A particle in a polyiamond of 25 triangles

·· ▲A ▼B ▲C ·· ▲D ·· ··
▲E ▼F ▲G ▼H ▲I ▼J ▲K ▼L
▼M ▲N ▼O ▲P ▼Q ▲R ▼S ▲T
·· ▼U ▲V ▼W ▲X ▼Y ·· ··

These equilateral triangles of side 1 are joined along their common edges. Bound the lowest eigenvalue λ₁ of the continuum −∇² with hard walls. Then enclose the next levels.

Bounds are rounded outwards (lower ones down, upper ones up), and the tabulated levels μ are rounded down. Gaps and ratios come from the printed bounds.

The area is 25√3/4, so Faber–Krahn gives λ₁ ≥ 1.678. Along the three lattice directions, chord lengths ℓ are at most (4, 4, 4) in I, P and Q; (4, 4, 3) in F, G, H, J, O, R and W; (4, 3, 3) in E, K, M, N, S, V, X and Y. Each chord costs at least π²/ℓ², |∇ψ|² is 2/3 of the three squared derivatives' sum, and no triangle, listed or not, has a smaller Σ1/ℓ² than the first, so λ₁ ≥ (2π²/3)(1/16 + 1/16 + 1/16) ≥ 1.233.

Crouzeix–Raviart functions are linear on each triangle and match only at edge midpoints. Their lowest level μ obeys μu = 16u − 4s, where s sums u over the other edges of an edge's two triangles. By Collatz–Wielandt, the largest s/u for any positive u on the 30 inner edges bounds μ from below:

edge | u | s | s/u ≤
AB | 14 | 31 + 18 = 49 | 3.500
AF | 31 | 14 + 32 + 63 = 109 | 3.517
BC | 18 | 14 + 50 = 64 | 3.556
CH | 50 | 18 + 78 + 82 = 178 | 3.560
DJ | 35 | 73 + 51 = 124 | 3.543
EF | 32 | 31 + 19 + 63 = 113 | 3.532
EM | 19 | 32 + 34 = 66 | 3.474
FG | 63 | 31 + 32 + 78 + 83 = 224 | 3.556
GH | 78 | 50 + 63 + 83 + 82 = 278 | 3.565
GO | 83 | 63 + 78 + 67 + 88 = 296 | 3.567
HI | 82 | 50 + 78 + 73 + 92 = 293 | 3.574
IJ | 73 | 35 + 82 + 92 + 51 = 260 | 3.562
IQ | 92 | 82 + 73 + 93 + 80 = 328 | 3.566
JK | 51 | 35 + 73 + 28 + 46 = 182 | 3.569
KL | 28 | 51 + 46 = 97 | 3.465
KS | 46 | 51 + 28 + 56 + 29 = 164 | 3.566
MN | 34 | 19 + 67 + 34 = 120 | 3.530
NO | 67 | 83 + 34 + 34 + 88 = 239 | 3.568
NU | 34 | 34 + 67 + 20 = 121 | 3.559
OP | 88 | 83 + 67 + 93 + 71 = 314 | 3.569
PQ | 93 | 92 + 88 + 71 + 80 = 331 | 3.560
PW | 71 | 88 + 93 + 36 + 37 = 254 | 3.578
QR | 80 | 92 + 93 + 56 + 45 = 286 | 3.575
RS | 56 | 46 + 80 + 45 + 29 = 200 | 3.572
RY | 45 | 80 + 56 + 23 = 159 | 3.534
ST | 29 | 46 + 56 = 102 | 3.518
UV | 20 | 34 + 36 = 70 | 3.500
VW | 36 | 71 + 20 + 37 = 128 | 3.556
WX | 37 | 71 + 36 + 23 = 130 | 3.514
XY | 23 | 45 + 37 = 82 | 3.566

So μ ≥ 16 − 4×254/71 = 120/71, from PW. Liu's bound 1/λ₁ ≤ 1/μ + (0.1893h)² allows for what such functions miss on triangles of side h. With h = 1 it gives λ₁ ≥ 1.593. From above, take a continuous piecewise linear ψ with these values on the lattice with h = 1/2, where dots lie on the wall:

         ·   ·   ·       ·
       ·   4   4   ·   ·   ·
     ·   7  10   8   ·   3   ·   ·   ·
   ·   7  14  16  14  10   6   2   ·
 ·   5  13  19  20  17  12   6   ·
   ·   8  16  20  19  15   8   3   ·
     ·   8  14  16  14   8   ·   ·   ·
       ·   6   8   8   6   ·
         ·   ·   ·   ·   ·

With Σψ² = 4870 and Σψψ′ = 12782 over neighbouring pairs, λ₁ ≤ 32(14610 − 12782)/(14610 + 12782) ≤ 2.136. On finer meshes, the same two methods give:

h | edges | μ | lower | upper | gap/upper | time
1/2 | 135 | 1.9076 | 1.875 | 2.128 | 12% | 50 ms
1/4 | 570 | 1.962 | 1.953 | 2.041 | 4.3% | 40 ms
1/8 | 2340 | 1.9828 | 1.980 | 2.013 | 1.6% | 90 ms
1/16 | 9480 | 1.9907 | 1.990 | 2.003 | 0.65% | 1.2 s (also bounding λ₂ to λ₉)

The finest mesh also proves λ₂ ≥ ρ = 4.28. For a normalized trial state u of energy Λ < ρ and a field σ with div σ = −Λu, let η² = ∫|σ − ∇u|². Lehmann–Goerisch gives 1/λ₁ ≤ 1/Λ + ρη²/(Λ²(ρ − Λ)).

degree | triangles | η² | lower | upper Λ | gap/upper | time
2 | 100 | 0.0211 | 1.972 | 2.012 | 2.0% | 30 ms
4 | 100 | 0.00521 | 1.9896 | 1.99942 | 0.49% | 50 ms
2 | 188, graded | 0.0032 | 1.9930 | 1.9990 | 0.30% | 20 ms
4 | 276, graded | 2.5×10⁻⁵ | 1.996146 | 1.9961931 | 0.0024% | 70 ms

With λ₆ ≥ 10 and five trial states of degree 4, the matrix form of the same bound gives:

level | Liu, h = 1/16 | lower | upper | upper over λ₁'s
2 | 4.284 | 4.29382 | 4.29389 | 2.15
3 | 5.356 | 5.37339 | 5.37364 | 2.69
4 | 7.750 | 7.77004 | 7.77024 | 3.89
5 | 8.619 | 8.6499 | 8.6510 | 4.33